Effective mass along ∇x from the ground state's density, in a monoclinic lattice with space group P2₁

In the infinite continuum, H = −∇² + (∇²√ρ)/√ρ has ground state √ρ, where

ρ = 1 − 0.2 C₁ + 0.2 C₂ + 0.4 C₃ − 0.4 C₄
C₁ = cos x
C₂ = cos(x − z)
C₃ = sin x sin y
C₄ = cos y sin z

The coordinates are the phases of the reciprocal basis vectors, in which ∇² = ∂x² + 0.5∂x∂z + 1.25∂y² + 1.5∂z². For small k along ∇x the lowest band is φ|k|². Bound φ = m/m*, which is also a mean-field condensate's superfluid fraction at this density.

Bounds are rounded outwards (lower ones down, upper ones up). Percentages come from the printed numbers.

For periodic u, the state √ρ exp(iκ(x + u)) has energy κ²J, where J = ⟨ρ|∇(x + u)|²⟩ is a mean over the cell. The best u is exact to order κ², so φ = min J. Subdividing the cell proves 0.18 ≤ ρ ≤ 1.82, so φ ≥ 0.18. By Cauchy–Schwarz, any conserved current also gives a lower bound. A uniform one gives φ ≥ 1/⟨1/ρ⟩ ≥ 0.85. At fixed x, ρ averages to 1 − 0.2 cos x, so the best u(x) gives the harmonic mean of that, φ ≤ 0.980.

Any u has a residual r = ∇·ρ∇(x + u), and correcting it would lower J by exactly ⟨r (−∇·ρ∇)⁻¹ r⟩. Replacing ρ there by its extremes puts the minimum between J − R/0.18 and J − R/1.82, where R = ⟨r (−∇²)⁻¹ r⟩. These 21 waves are needed, with −∇²f = tf:

wave | t | mean square
f₁ = sin x | 1 | 1/2
f₂ = sin(x − z) | 2 | 1/2
f₃ = cos x sin y | 2.25 | 1/4
f₄ = cos y cos z | 2.75 | 1/4
f₅ = sin y | 1.25 | 1/2
f₆ = sin z | 1.5 | 1/2
f₇ = cos x cos y | 2.25 | 1/4
f₈ = sin y cos z | 2.75 | 1/4
f₉ = cos(x − z) cos y | 3.25 | 1/4
f₁₀ = sin 2x | 4 | 1/2
f₁₁ = cos(x + z) cos y | 4.25 | 1/4
f₁₂ = sin(2x − z) | 4.5 | 1/2
f₁₃ = cos 2x sin y | 5.25 | 1/4
f₁₄ = cos(2x − z) sin y | 5.75 | 1/4
f₁₅ = sin 2z | 6 | 1/2
f₁₆ = sin(x − z) sin 2y | 7 | 1/4
f₁₇ = cos(x − 2z) cos y | 7.25 | 1/4
f₁₈ = sin(2x − 2z) | 8 | 1/2
f₁₉ = sin(x + z) sin 2y | 8 | 1/4
f₂₀ = sin 2x cos 2y | 9 | 1/4
f₂₁ = cos 2y sin 2z | 11 | 1/4

∇x·∇C₁ = −f₁, ∇x·∇C₂ = −0.75 f₂, ∇x·∇C₃ = f₃ and ∇x·∇C₄ = 0.25 f₄. So u = 0 has r = 0.2 f₁ − 0.15 f₂ + 0.4 f₃ − 0.1 f₄ and R = 0.2²×(1/2)/1 + 0.15²×(1/2)/2 + 0.4²×(1/4)/2.25 + 0.1²×(1/4)/2.75 ≈ 0.04431, giving 0.753 ≤ φ ≤ 0.976, which gains nothing from below. Next vary u in f₁, f₂, f₃ and f₄.

−∇·(C₁∇f₁) = f₁₀
−∇·(C₂∇f₁) = (1/8) f₆ + (7/8) f₁₂
−∇·(C₃∇f₁) = −f₁₃
−∇·(C₄∇f₁) = (3/8) f₉ − (5/8) f₁₁
−∇·(C₁∇f₂) = −(5/8) f₆ + (11/8) f₁₂
−∇·(C₂∇f₂) = 2 f₁₈
−∇·(C₃∇f₂) = (5/8) f₈ − (11/8) f₁₄
−∇·(C₄∇f₂) = −(3/8) f₇ + (13/8) f₁₇
−∇·(C₁∇f₃) = (5/8) f₅ + (13/8) f₁₃
−∇·(C₂∇f₃) = (3/4) f₈ + (3/2) f₁₄
−∇·(C₃∇f₃) = (1/2) f₁₀ − (9/8) f₂₀
−∇·(C₄∇f₃) = −(13/16) f₁₆ + (15/16) f₁₉
−∇·(C₁∇f₄) = (5/4) f₉ + (3/2) f₁₁
−∇·(C₂∇f₄) = (3/4) f₇ + 2 f₁₇
−∇·(C₃∇f₄) = (15/16) f₁₆ + (17/16) f₁₉
−∇·(C₄∇f₄) = (3/4) f₁₅ + (11/8) f₂₁

With coefficients c₁, c₂, c₃ and c₄, J = 1 − 0.2 c₁ + 0.15 c₂ − 0.2 c₃ + 0.05 c₄ + 0.5 c₁² + c₂² + 0.5625 c₃² + 0.6875 c₄². Near its minimum, u = 0.2 f₁ − 0.07 f₂ + 0.18 f₃ − 0.04 f₄ has J ≈ 0.9557 and
r = −0.01 f₂ − 0.005 f₃ + 0.01 f₄ + 0.0225 f₅ + 0.00375 f₆ + 0.0165 f₇ − 0.0095 f₈ + 0.02 f₉ + 0.004 f₁₀ − 0.062 f₁₁ − 0.05425 f₁₂ + 0.1385 f₁₃ − 0.0925 f₁₄ − 0.012 f₁₅ − 0.0435 f₁₆ − 0.0295 f₁₇ + 0.028 f₁₈ + 0.0845 f₁₉ + 0.081 f₂₀ − 0.022 f₂₁.
Then R ≈ 0.00273 (its largest parts being 33% from f₁₃, 14% from f₁₄ and 12% from f₁₂), so 0.940 ≤ φ ≤ 0.955. The best u has the symmetry of ∇x·∇ρ, and all such waves up to a cutoff give:

symmetrized waves in u | J ≤ | φ ≥ | φ ≤ | width/(1 − φ) | time
9 with t ≤ 2.75 | 0.956 | 0.941 | 0.955 | 29% | 1 ms
20 with t ≤ 5.75 | 0.9535 | 0.9489 | 0.9530 | 8.6% | 1 ms
47 with t ≤ 9.25 | 0.9528 | 0.9514 | 0.9526 | 2.5% | 2 ms
104 with t ≤ 16.75 | 0.95247 | 0.95222 | 0.95245 | 0.48% | 3 ms
234 with t ≤ 28 | 0.952414 | 0.952386 | 0.952412 | 0.055% | 8 ms
469 with t ≤ 45 | 0.9524071 | 0.9524046 | 0.9524069 | 0.0048% | 25 ms

So 1.0499713 ≤ m*/m ≤ 1.0499740. Second order in ρ − 1 gives 1 − 0.04431, which is provably too high, by about 6.9% of 1 − φ. Along ∇y, φ lies in [0.9564, 0.9565], so that direction is lighter. Along ∇z, φ lies in [0.9633, 0.9634], so that direction is lighter.

Changing the modulation gives:

ρ | second order | certified φ
1 − 0.1 C₁ + 0.1 C₂ + 0.2 C₃ − 0.2 C₄ | 0.9889 | [0.9887, 0.9888]
1 + 0.2 C₂ + 0.4 C₃ − 0.4 C₄ | 0.9757 | [0.9743, 0.9744]
1 − 0.2 C₁ + 0.4 C₃ − 0.4 C₄ | 0.9613 | [0.9592, 0.9593]
1 − 0.2 C₁ + 0.2 C₂ − 0.4 C₄ | 0.9735 | [0.9723, 0.9724]
1 − 0.2 C₁ + 0.2 C₂ + 0.4 C₃ | 0.9566 | [0.9542, 0.9543]